The spinless Salpeter equation for a particle of mass 1 in the tanh-regularized Coulomb potential

In the continuum in three dimensions (ħ = c = 1), H = √(p² + 1) + V(r), with V = −0.9 tanh(r)/r. Bound the lowest level E for ℓ = 0, 1 and 3. Gaps are relative to the binding energy below 1.

Bounds are rounded outwards (lower ones down, upper ones up). Gaps and other percentages come from the printed numbers.

Two local substitutes for the root give lower bounds. One is Herbst's inequality, which in the sector ℓ is |p| ≥ C/r with C = 2Γ(ℓ/2 + 1)²/Γ(ℓ/2 + ½)². It's applied after √(p² + 1) ≥ s|p| + √(1 − s²) for any s in [0, 1]. The other uses that the square root is operator monotone: for any φ(r), 1 + p² ≥ M = 1 + φ′ + (2ℓ + 2)φ/r − φ², so H ≥ V + √M if M ≥ 0. From above, the root lies below each tangent (1 + p² + μ²)/(2μ), which gives a Schrödinger operator, and Ritz's method can take it exactly in momentum space. All bounds are proved in interval arithmetic. Brackets show the gap to the best bound on the other side.

For ℓ = 0, where the binding energy is about 0.280 (uncertified):
- With C = 2/π and s = 0.53, V + 0.53C/r ≥ −0.3488, with its minimum at r ≈ 1.1, and the mass adds about 0.8480, so E ≥ 0.499 (79%).
- φ = 0.72r/(0.5 + r) gives M = 1 + 2.16/(0.5 + r) − 0.72r/(0.5 + r)² − 0.5184r²/(0.5 + r)² and E ≥ 0.683 (13%), tightest at r ≈ 1.2.
- φ = 0.7r/(0.5 + r) + 0.3r/(4 + r²) gives M = 1 + 2.1/(0.5 + r) + 0.9/(4 + r²) − 0.7r/(0.5 + r)² − 0.49r²/(0.5 + r)² − 0.42r²/((0.5 + r)(4 + r²)) − 0.69r²/(4 + r²)² and E ≥ 0.697 (8.2%), tightest at r ≈ 1.6.
- The best φ solves a Klein–Gordon problem: a validated node count shows 1 + p² ≥ max(0.7181 − V, 0)², so E ≥ 0.7181 (0.66%).
- The nonrelativistic tangent μ = 1 adds 1 to the level of p²/2 + V, at most −0.25722, so E ≤ 0.7428 (8.8%).
- The tangent μ = 1.17 adds about 1.01235 to the level of p²/2.34 + V, at most −0.28112, so E ≤ 0.7313 (4.7%).
- The radial function e^(−0.65r) has ⟨V⟩ ≈ −0.45050 and ⟨p²⟩ = 0.4225, so Jensen's inequality would put its kinetic term below 1.19269. Its momentum density, ∝ p²/(p² + 0.4225)⁴, gives about 1.17320, so E ≤ 0.7227 (1.6%).
- Polynomials of 4, 6 and 8 terms times e^(−1.2r) give E ≤ 0.720084, 0.719940 and 0.719934 (1.1 s).
So 0.7181 ≤ E ≤ 0.719934, a gap of 0.66%. The last Ritz step gained 0.33% of that.

For ℓ = 1, where the binding energy is about 0.107 (uncertified):
- With C = π/2 and s = 0.53, V + 0.53C/r ≥ −0.0222, with its minimum at r ≈ 2.5, and the mass adds about 0.8480, so E ≥ 0.825 (63%).
- φ = 12/(20 + r) gives M = 1 + 48/(r(20 + r)) − 156/(20 + r)² and E ≥ 0.8838 (8.3%), tightest at r ≈ 3.9.
- φ = 4.4/(20 + r) + 0.32r/√(1 + r²) gives M = 1 + 1.6/√(1 + r²) + 17.6/(r(20 + r)) − 0.1024r²/(1 + r²) − 2.816r/((20 + r)√(1 + r²)) − 0.32r²/(1 + r²)^(3/2) − 23.76/(20 + r)² and E ≥ 0.8906 (1.9%), tightest at r ≈ 6.6.
- The best φ gives E ≥ 0.89231 (0.33%).
- The nonrelativistic tangent μ = 1 adds 1 to the level of p²/2 + V, at most −0.098413, so E ≤ 0.90159 (8.7%).
- The tangent μ = 1.1 adds about 1.004545 to the level of p²/2.2 + V, at most −0.107447, so E ≤ 0.89710 (4.5%).
- The radial function r e^(−0.5r) has ⟨V⟩ ≈ −0.220025 and ⟨p²⟩ = 0.25, so Jensen's inequality would put its kinetic term below 1.118034. Its momentum density, ∝ p⁴/(p² + 0.25)⁶, gives about 1.112788, so E ≤ 0.89277 (0.43%).
- Polynomials of 4, 6 and 8 terms times r e^(−0.8r) give E ≤ 0.8927796, 0.8926594 and 0.8926578 (1.2 s).
So 0.89231 ≤ E ≤ 0.8926578, a gap of 0.33%. The last Ritz step gained 0.46% of that.

For ℓ = 3, where the binding energy is about 0.0258 (uncertified):
- With C = 9π/8 and s = 0.26, V + 0.26C/r ≥ 0, with its minimum at r → ∞, and the mass adds about 0.96561, so E ≥ 0.9656 (33%).
- φ = 16/(50 + r) gives M = 1 + 128/(r(50 + r)) − 272/(50 + r)² and E ≥ 0.9726 (6.1%), tightest at r ≈ 18.
- φ = 47/(50 + r) − 0.658e^(−0.02r) gives M = 1 − 5.264e^(−0.02r)/r + 0.01316e^(−0.02r) − 0.432964e^(−0.04r) + 376/(r(50 + r)) + 61.852e^(−0.02r)/(50 + r) − 2256/(50 + r)² and E ≥ 0.97380 (1.4%), tightest at r ≈ 16 and 74.
- The best φ gives E ≥ 0.9741664 (0.0093%).
- The nonrelativistic tangent μ = 1 adds 1 to the level of p²/2 + V, at most −0.02531236, so E ≤ 0.9746877 (2.0%).
- The tangent μ = 1.026 adds about 1.00032943 to the level of p²/2.052 + V, at most −0.02597046, so E ≤ 0.9743590 (0.75%).
- The radial function r³ e^(−0.23r) has ⟨V⟩ ≈ −0.051749847 and ⟨p²⟩ = 0.0529, so Jensen's inequality would put its kinetic term below 1.02610916. Its momentum density, ∝ p⁸/(p² + 0.0529)¹⁰, gives about 1.025933448, so E ≤ 0.9741837 (0.067%).
- Polynomials of 4, 6 and 8 terms times r³ e^(−0.3r) give E ≤ 0.974170854, 0.974168839 and 0.974168805 (1.6 s).
So 0.9741664 ≤ E ≤ 0.974168805, a gap of 0.0093%. The last Ritz step gained 1.4% of that.

The step from ℓ = 0 to ℓ = 1 is therefore between 0.1723 and 0.1746.